The quadrupole moment Θ_xx of xanthine from energy bounds alone

Xanthine, C₅H₄N₄O₂, has the SMILES O=c1[nH]c(=O)c2[nH]cnc2[nH]1, whose order numbers its heavy atoms. It is held planar, with these (y, z) in Å: O1 (1.08, −3.17), C2 (0.62, −2.05), N3 (−0.76, −1.80), C4 (−1.46, −0.57), O5 (−2.68, −0.51), C6 (−0.53, 0.52), N7 (−0.71, 1.89), C8 (0.53, 2.45), N9 (1.51, 1.55), C10 (0.84, 0.36), N11 (1.40, −0.90). Hydrogens lie on the outer bisectors, with N–H = 1.01 Å and C–H = 1.09 Å. Ĥ is the Coulomb Hamiltonian of 10 of its 14 valence π electrons (68 electrons in all are frozen) in 8 orbitals: π₃² π₄² π₅² π₆² π₇² of Hartree–Fock (RHF) in 6-31G, and the lowest 3 of the 4 virtual π combinations closest to the STO-3G space. Its rounded integrals define a finite-basis problem, not the continuum one. Energies are in mEh, with totals counted from E(RHF) = −558.976 Eh. The Fock levels are π₃ −585 (30% on O5), π₄ −508 (24% on N11), π₅ −436 (49% on N3), π₆ −426 (40% on N9), π₇ −343 (33% on C6), π₈ 142 (24% on C4), π₉ 224 (49% on C2) and π₁₀ 246 (33% on C8). Percentages are uncertified weights of orbitals on atoms and, below, of vectors in excitations i → a of the RHF determinant (only the largest are listed).

ψ is the lowest of 1176 ¹A′ states (in Cs), and A is the quadrupole moment Θ_xx, ½Σq(3x² − r²) over all charges q, about the centre of nuclear charge (in ea₀²). Operators are projected on these states. Enclose ⟨A⟩ in ψ from the concavity of the lowest energy of Ĥ + λA, using a sharp floor under the second level and these trial states, found anew at each λ in fixed orbitals: Ritz vectors in the Hartree–Fock determinant's Krylov spaces. Bounds are rounded outwards. Widths are taken from the printed bounds; other table entries, intermediate steps and diagnostics use unrounded values.

As exceptions, the worked example's bounds on ⟨A⟩, its δ, each λ* and ratios quoted in the text come from the printed numbers. The Ritz bound U is rounded up, and Temple's L down.

Shell by shell, RHF gives −70.910 (nuclei and frozen electrons) + 2×6.672 (π₃) + 2×7.746 (π₄) + 2×8.428 (π₅) + 2×8.693 (π₆) + 2×5.002 (π₇) ≈ 2.17. A's spectrum lies between A₋ = −26.9 and A₊ = 30.6. With ψ as a trial state, the lowest ¹A′ level of Ĥ + λ(A − 2.2) obeys E₀(λ) ≤ E₀(0) + λ(⟨A⟩ − 2.2). So ⟨A⟩ is enclosed by a Ritz bound U ≥ E₀(0) and Temple's L = E − σ²/(β − E) ≤ E₀(±λ), where E and σ are a trial state's mean energy and spread. β is the second level (at λ = 0, 83% π₇ → π₈) rounded down, and is proved by an untimed Cholesky factorization after lifting the lowest state. λ is in mEh per ea₀².

Krylov 4 (4 functions) has U = −45.10. At λ = 2, L = −46.129 − 19.199²/(253 + 46.129) ≈ −47.37, so ⟨A⟩ ≥ 2.2 + (−47.37 + 45.10)/2 ≈ 1.0. At λ = −2, L = −45.225 − 19.594²/(251 + 45.225) ≈ −46.53, so ⟨A⟩ ≤ 2.2 + (−45.10 + 46.53)/2 ≈ 3.0.
λ | E | σ | β | L | ⟨A⟩
−10 | −57.08 | 30.1 | 227 | −60.27 | ≤ 3.8
−5 | −47.54 | 22.5 | 245 | −49.29 | ≤ 3.1
−2 | −45.23 | 19.6 | 251 | −46.53 | ≤ 3.0
−1 | −45.02 | 19.1 | 252 | −46.25 | ≤ 3.4
−0.5 | −45.03 | 18.9 | 253 | −46.24 | ≤ 4.5
0 | −45.10 | 18.9 | 253 | −46.30 | –
0.5 | −45.25 | 18.8 | 253 | −46.45 | ≥ −0.5
1 | −45.47 | 18.9 | 253 | −46.68 | ≥ 0.6
2 | −46.13 | 19.2 | 253 | −47.37 | ≥ 1.0
5 | −49.83 | 21.3 | 250 | −51.34 | ≥ 0.9
10 | −61.79 | 26.7 | 237 | −64.18 | ≥ 0.2

Summed over excited states, the uncertified curvature −E₀″(0) is χ = 2×3.41²/383 (36% π₇ → π₁₀) + 2×3.67²/491 (50% π₃ → π₈) + 2×3.39²/511 (41% π₄ → π₁₀) + 2×3.08²/522 (44% π₄ → π₉) + … ≈ 0.295. If the uncertainty δ = U − L(0) = 1.20 and χ stayed constant, ±λ would give a width of 2δ/λ + χλ, which is least, 1.7, at λ* = √(2.40/0.295) ≈ 2.9. Of the actual 2.0, rounding aside, about 49% comes from the errors of L, 32% from curvature and the rest from the error of U. Upper bounds E cannot replace L: doing so at λ = ±0.02 would claim [1.9717, 1.9775], and miss the true 1.9843.

For each trial space, trying round λ in a range set by λ*, the excitation gap and A's spread, and with the width in units of 0.189, the distance from RHF's 2.173 to the uncertified true 1.984:
trial | dimension | ms each | δ | λ* | best λ tried | lower | upper | width
RHF | 1 | <0.1 | 160 | 33 | 20, −10 | −19 | 25 | 230
Krylov 2 | 2 | 2 | 14 | 9.7 | ±10 | −1.8 | 5.7 | 40
Krylov 4 | 4 | 3 | 1.2 | 2.9 | ±2 | 1.0 | 3.0 | 11
Krylov 6 | 6 | 4 | 0.12 | 0.90 | ±1 | 1.72 | 2.26 | 2.9
Krylov 8 | 8 | 5 | 0.014 | 0.31 | ±0.2 | 1.88 | 2.09 | 1.1
Krylov 12 | 12 | 8 | 0.00014 | 0.031 | ±0.02 | 1.974 | 1.995 | 0.11

From Krylov 4 to Krylov 12, δ shrinks 8600-fold and the width 95-fold. The RHF value, 2.1727, is first excluded by Krylov 8, and Krylov 12 proves that correlation in this space lowers ⟨A⟩ by 0.177 to 0.199 ea₀². ⟨A⟩ is positive, as Krylov 4 is the first to prove. Of the uncertified shift, −0.189, changes of occupation (chiefly π₆ −0.031, π₇ −0.031, π₈ +0.045, π₉ +0.027 and π₁₀ +0.034) supply 0.042. The other −0.231 is off-diagonal, A_pq times the density matrix, with its largest terms from π₃–π₈ (2×2.86×(−0.0271) ≈ −0.16), π₄–π₉ (2×3.31×(−0.0170) ≈ −0.11) and π₇–π₁₀ (2×2.67×0.0169 ≈ 0.090).